Ground-state bootstrap of a loop of three Josephson junctions

Superconducting islands 1 and 2 and the ground, 0, are joined by the junctions 1–0, 1–2 (flux phase π/2) and 2–0 (area 0.75). A junction of the default area, 1, has capacitance C and Josephson energy 3, in units of e²/2C. A further capacitance 2C joins each of 1–0 and 2–0. H = 4nᵀc⁻¹n + V, where c is the capacitance matrix in units of C, nⱼ = −i ∂/∂φⱼ counts Cooper pairs, with no cut-off, and
  V = −3 cos φ₁ − 2.25 cos φ₂ + 3 sin(φ₁ − φ₂).
Bound the ground energy E₀ on both sides.

Bounds, including derived ones, are rounded outwards (lower ones down, upper ones up). Gaps and growth factors come from the printed numbers.

Here c = [4, −1; −1, 3.75], so the charging energy is (15n₁² + 8n₁n₂ + 16n₂²)/14. For an angle θ, write i[H, θ] = 2κm with [θ, m] = i, and V′ = i[m, V]. The stationarity of m sin tθ is the recursion 2κt⟨m cos tθ m⟩ = ⟨V′ sin tθ⟩ − ½κt³⟨cos tθ⟩. For instance, at t = 1:
  θ = φ₁: κ = 15/14, m = (15n₁ + 4n₂)/15, V′ = 3 sin φ₁ + 0.6 sin φ₂ + 2.2 cos(φ₁ − φ₂)
    ⟨m cos θ m⟩ = (210 − 75⟨cos φ₁⟩ + 154⟨sin φ₂⟩ − 210⟨cos 2φ₁⟩ − 42⟨cos(φ₁ + φ₂)⟩ + 42⟨cos(φ₁ − φ₂)⟩ + 154⟨sin(2φ₁ − φ₂)⟩)/300
  θ = φ₁ − φ₂: κ = 23/14, m = (11n₁ − 12n₂)/23, V′ = (33 sin φ₁ − 27 sin φ₂ + 69 cos(φ₁ − φ₂))/23
    ⟨m cos θ m⟩ = (378⟨cos φ₁⟩ + 462⟨cos φ₂⟩ − 529⟨cos(φ₁ − φ₂)⟩ − 462⟨cos(2φ₁ − φ₂)⟩ − 378⟨cos(φ₁ − 2φ₂)⟩ + 966⟨sin(2φ₁ − 2φ₂)⟩)/2116
  θ = φ₂: κ = 8/7, m = 0.25n₁ + n₂, V′ = 0.75 sin φ₁ + 2.25 sin φ₂ − 2.25 cos(φ₁ − φ₂)
    ⟨m cos θ m⟩ = (63 − 63⟨sin φ₁⟩ − 32⟨cos φ₂⟩ − 21⟨cos(φ₁ + φ₂)⟩ + 21⟨cos(φ₁ − φ₂)⟩ − 63⟨cos 2φ₂⟩ + 63⟨sin(φ₁ − 2φ₂)⟩)/128

For a real periodic F, H is the local energy ε = (H exp F)/exp F plus a positive form in the operators ∂ⱼ − ∂ⱼF. Take
  F = 0.8 cos φ₁ + 0.6 cos φ₂ − 0.7 sin(φ₁ − φ₂)
  ∂₁F = −0.8 sin φ₁ − 0.7 cos(φ₁ − φ₂)
  ∂₂F = −0.6 sin φ₂ + 0.7 cos(φ₁ − φ₂)
  ε = (−2663 − 6000 cos φ₁ + 1008 sin φ₁ − 4380 cos φ₂ − 1232 sin φ₂ + 960 cos 2φ₁ + 384 cos(φ₁ + φ₂) − 384 cos(φ₁ − φ₂) + 5180 sin(φ₁ − φ₂) + 576 cos 2φ₂ − 1232 sin(2φ₁ − φ₂) − 1008 sin(φ₁ − 2φ₂) − 1127 cos(2φ₁ − 2φ₂))/2800
A sum of squares proves ε ≥ −4.98, so E₀ ≥ −4.98. With more harmonics,
  F = 0.95 cos φ₁ + 0.64 cos φ₂ + 0.08 sin φ₂ − 0.97 sin(φ₁ − φ₂) + 0.05 sin(2φ₁ − φ₂) + 0.05 cos(2φ₁ − 2φ₂)
  ε = (−422142 − 540644 cos φ₁ + 148992 sin φ₁ − 425200 cos φ₂ − 180530 sin φ₂ + 136015 cos 2φ₁ − 5120 sin 2φ₁ + 48640 cos(φ₁ + φ₂) + 6080 sin(φ₁ + φ₂) − 48640 cos(φ₁ − φ₂) + 330560 sin(φ₁ − φ₂) + 64512 cos 2φ₂ + 16384 sin 2φ₂ − 15360 cos(2φ₁ − φ₂) − 144650 sin(2φ₁ − φ₂) − 39524 cos(φ₁ − 2φ₂) − 148992 sin(φ₁ − 2φ₂) + 24700 sin(3φ₁ − φ₂) − 123767 cos(2φ₁ − 2φ₂) + 5120 sin(2φ₁ − 2φ₂) + 53880 cos(3φ₁ − 2φ₂) + 15360 cos(2φ₁ − 3φ₂) − 1920 sin(2φ₁ − 3φ₂) − 1500 cos(4φ₁ − 2φ₂) − 44620 sin(3φ₁ − 3φ₂) + 3400 sin(4φ₁ − 3φ₂) + 2300 cos(4φ₁ − 4φ₂))/280000
Now ε ≥ −4.74, so E₀ ≥ −4.74.

At level L, an operator O combines products of up to L of V's exponentials, and of up to L − 1 with one nⱼ. Every state has ⟨O†O⟩ ≥ 0, and the ground state is stationary and has ⟨O†[H, O]⟩ ≥ 0 too. The least and greatest ⟨H⟩ that they allow bound E₀, by exactly checked semidefinite duals. The gap is from the lower bound to the best trial energy, relative to the zero-point energy, E₀ − min V ≈ 2.83.

L | operators | lower, from ⟨O†O⟩ alone | lower | upper | gap | seconds
1 | 9 | −4.58 | −4.54 | none | 0.073 | 0.05
2 | 33 | −4.345 | −4.3357 | −3.77 | 9.9×10⁻⁴ | 0.8

Trial states give E₀ ≤ −4.10 (a product state) and E₀ ≤ −4.3329 (all |nⱼ| ≤ 15). With constraints left out at level 2:

restriction | lower | distance from the best trial energy grows by
only multiples of one term's angle | −4.3373 | ×1.6
⟨O†[H, O]⟩ ≥ 0 only at level 1, stationarity kept | −4.344 | ×4.0
no product of two exponentials | −4.352 | ×6.8
no new operator uses φ₁ | −4.344 | ×4.0
no new operator uses φ₂ | −4.3417 | ×3.1

The constraints bound other means too. The last two columns are uncertified.

mean of | certified at level 2, with ⟨H⟩ ≤ the trial energy | an optimum of ⟨O†O⟩ ≥ 0 at level 1 | product state
cos φ₁ | [0.7298, 0.7324] | 0.73 | 0.76
sin(φ₁ − φ₂) | [−0.6810, −0.6777] | −0.68 | −0.58
cos φ₂ | [0.6302, 0.6334] | 0.63 | 0.67
n₁² | [0.7101, 0.7189] | 0.59 | 0.68
n₁n₂ | [−0.2724, −0.2663] | −0.22 | 0 within 10⁻⁴
cos(φ₁ − φ₂) | [0.3487, 0.3508] | 0.35 | 0.35
n₂² | [0.614, 0.627] | 0.51 | 0.59

With a flux phase of 0 on junction 1–2 instead, level 2 and a trial state put E₀ in [−5.1917, −5.1888], lower by at least 0.853. With a flux phase of π on junction 1–2 instead, level 2 and a trial state put E₀ in [−2.4016, −2.3980], higher by at least 1.93. The harmonic approximation min V + ½Σω, with min V ≈ −7.167 and ω ≈ 2.48, 3.54, gives −4.157, which is provably too high.